Lowest level of a quantum-well structure with 250 meV barriers

In this cross-section the outer rectangles reach to infinity. The inner columns are 3, 8 and 8 nm wide, and the inner rows, from the top, 5 and 8 nm high.

  1   [2]   3    4    5
 [6]  [7]   8   [9]  10
 11  [12] [13] [14]  15
 16   17   18  [19]  20

Brackets mark the well material, with V = 0 and effective mass m = 0.067. Elsewhere V = 250 meV and m = 0.092. Bound the lowest level E of −∇·c∇ + V in the plane, where c = (38.1/m) meV·nm², and its binding energy below the continuum of the quantum wells. Where is the coarse lower bound's slack?

Bounds, including those on the binding energy, are rounded outwards (lower ones down, upper ones up). Gaps and binding energies come from the printed bounds.

In meV and nm, c = 568.7 in the well and 414.1 outside. Motion along any one column or row costs at least that line's one-dimensional lowest level ε.

line | well widths | ε ≥
column 1, 6, 11, 16 | 5 nm | 75.8
column 2, 7, 12, 17 | unbounded | 0
column 3, 8, 13, 18 | 8 nm | 41.9
column 4, 9, 14, 19 | unbounded | 0
column 5, 10, 15, 20 | no well | 250
row 1, 2, 3, 4, 5 | 3 nm | 125.4
row 6, 7, 8, 9, 10 | unbounded and 8 nm | 0
row 11, 12, 13, 14, 15 | 19 nm | 11
row 16, 17, 18, 19, 20 | 8 nm | 41.9

The outermost lines put the continuum's edge between 41.949 and 41.950. With ε as the potential along the other axis, and the smaller c throughout, the adiabatic bound is E ≥ 24.3 by columns and 19.4 by rows. Hard walls around an 8 nm strip give E ≤ 568.7×π²/64 ≤ 87.8, too high to show binding.

Hersch's method gives each shared border its own number p, and adds p∫ψ² over that border to the energy on one side and −p∫ψ² on the other, which changes nothing in total. Each rectangle then separates into intervals with these Robin coefficients at their ends (c∂ψ/∂n + pψ = 0), and E is at least the lowest rectangle's level. The table gives each interval's two coefficients and its ground state, with rounded constants and coordinates measured within the rectangle, and adds up the exact levels, each rounded down.

rectangle | x ends: ground state | y ends: ground state | level ≥
1 | (open, −95): exp(0.229x) | (−280, open): exp(−0.676y) | 250 − 21.8 − 189.4 = 38.8
2 | (95, 260): cos(0.409x − 0.39) | (−180, open): exp(−0.317y) | 95.2 − 57.0 = 38.2
3 | (−260, −260): cosh(0.636x − 2.5) | (−140, open): exp(−0.338y) | 250 − 167.4 − 47.4 = 35.2
4 | (260, 210): sin(0.278x + 0.42) | (−315, open): exp(−0.761y) | 250 + 31.9 − 239.6 = 42.3
5 | (−210, open): exp(−0.507x) | (−210, open): exp(−0.507y) | 250 − 106.5 − 106.5 = 37.0
6 | (open, −90): exp(0.158x) | (85, 280): sin(0.298(5−y) + 0.54) | −14.3 + 50.5 = 36.2
7 | (90, 120): cos(0.335x − 0.44) | (−130, 180): sinh(0.220(5−y) + 0.86) | 63.7 − 27.5 = 36.2
8 | (−120, −155): cosh(0.386x − 0.98) | (−250, 140): cosh(0.604(5−y) + 0.63) | 250 − 61.6 − 151.4 = 37.0
9 | (155, 305): sin(0.247(8−x) + 0.43) | (−80, 315): sin(0.0528(5−y) + 0.095) | 34.6 + 1.5 = 36.1
10 | (−305, open): exp(−0.736x) | (−35, 210): sin(0.155(5−y) + 0.30) | 250 − 224.7 + 9.9 = 35.2
11 | (open, −285): exp(0.688x) | (120, −85): sinh(0.202y + 0.86) | 250 − 196.2 − 17.0 = 36.8
12 | (285, −110): sin(0.0656x + 0.13) | (360, 130): sin(0.244y + 0.37) | 2.4 + 33.9 = 36.3
13 | (110, −45): sinh(0.0280x + 0.15) | (200, 250): sin(0.251(8−y) + 0.52) | −0.5 + 35.7 = 35.2
14 | (45, 300): sin(0.199(8−x) + 0.36) | (40, 80): cos(0.149y − 0.44) | 22.4 + 12.6 = 35.0
15 | (−300, open): exp(−0.724x) | (20, 35): cos(0.122y − 0.38) | 250 − 217.4 + 6.2 = 38.8
16 | (open, −270): exp(0.652x) | (open, −120): exp(0.290y) | 250 − 176.1 − 34.8 = 39.1
17 | (270, 120): cos(0.488x − 0.93) | (open, −360): exp(0.869y) | 250 + 98.6 − 313.0 = 35.6
18 | (−120, −220): cosh(0.532x − 0.61) | (open, −200): exp(0.483y) | 250 − 117.2 − 96.6 = 36.2
19 | (220, 295): sin(0.260(8−x) + 0.47) | (open, −40): exp(0.0703y) | 38.5 − 2.9 = 35.6
20 | (−295, open): exp(−0.712x) | (open, −20): exp(0.0483y) | 250 − 210.2 − 1.0 = 38.8

Hence E ≥ 35.0, set by rectangle 14. Subdividing tightens this. Each row below uses the optimal p on its grid for the lower bound, and Rayleigh–Ritz with piecewise biquadratic functions for the upper one. Those end in exponential tails.

parts per inner side | per open side | numbers p | lower | upper | gap/binding | time
1 | 1 | 31 | 35.53 | 39.83 | 89% | 9 ms
2 | 2 | 142 | 36.57 | 37.46 | 19% | 30 ms
4 | 4 | 604 | 36.96 | 37.17 | 4.4% | 70 ms
8 | 8 | 2488 | 37.093 | 37.143 | 1.0% | 0.3 s
16 | 17 | 10676 | 37.128 | 37.141 | 0.27% | 2.3 s

It binds by 4.808 to 4.822 meV (the table divides by the first), where the adiabatic bound allows 17.7 and the certificate 7.0.

With undivided rectangles, the best p makes all 20 levels equal, and their Lagrange multipliers act as probabilities. On the best trial state the 20 inequalities have a total slack of 37.141 − 35.53 ≈ 1.6. The shares, uncertified, are:

rectangle | multiplier | trial probability | slack
14 | 37.0% | 41.4% | 14.1%
19 | 28.0% | 25.2% | 13.6%
13 | 23.1% | 21.2% | 11.4%
9 | 6.3% | 6.6% | 4.3%
18 | 1.4% | 1.6% | 42.1%
12 | 1.3% | 1.1% | 1.1%
8 | 0.8% | 0.9% | 9.7%
15 | 0.6% | 0.7% | <0.1%
20 | 0.7% | 0.6% | 0.1%
7 | 0.2% | 0.2% | 0.9%
11 | 0.1% | 0.1% | 0.9%
17 | <0.1% | <0.1% | 0.9%
the other eight together | 0.5% | 0.4% | 0.9%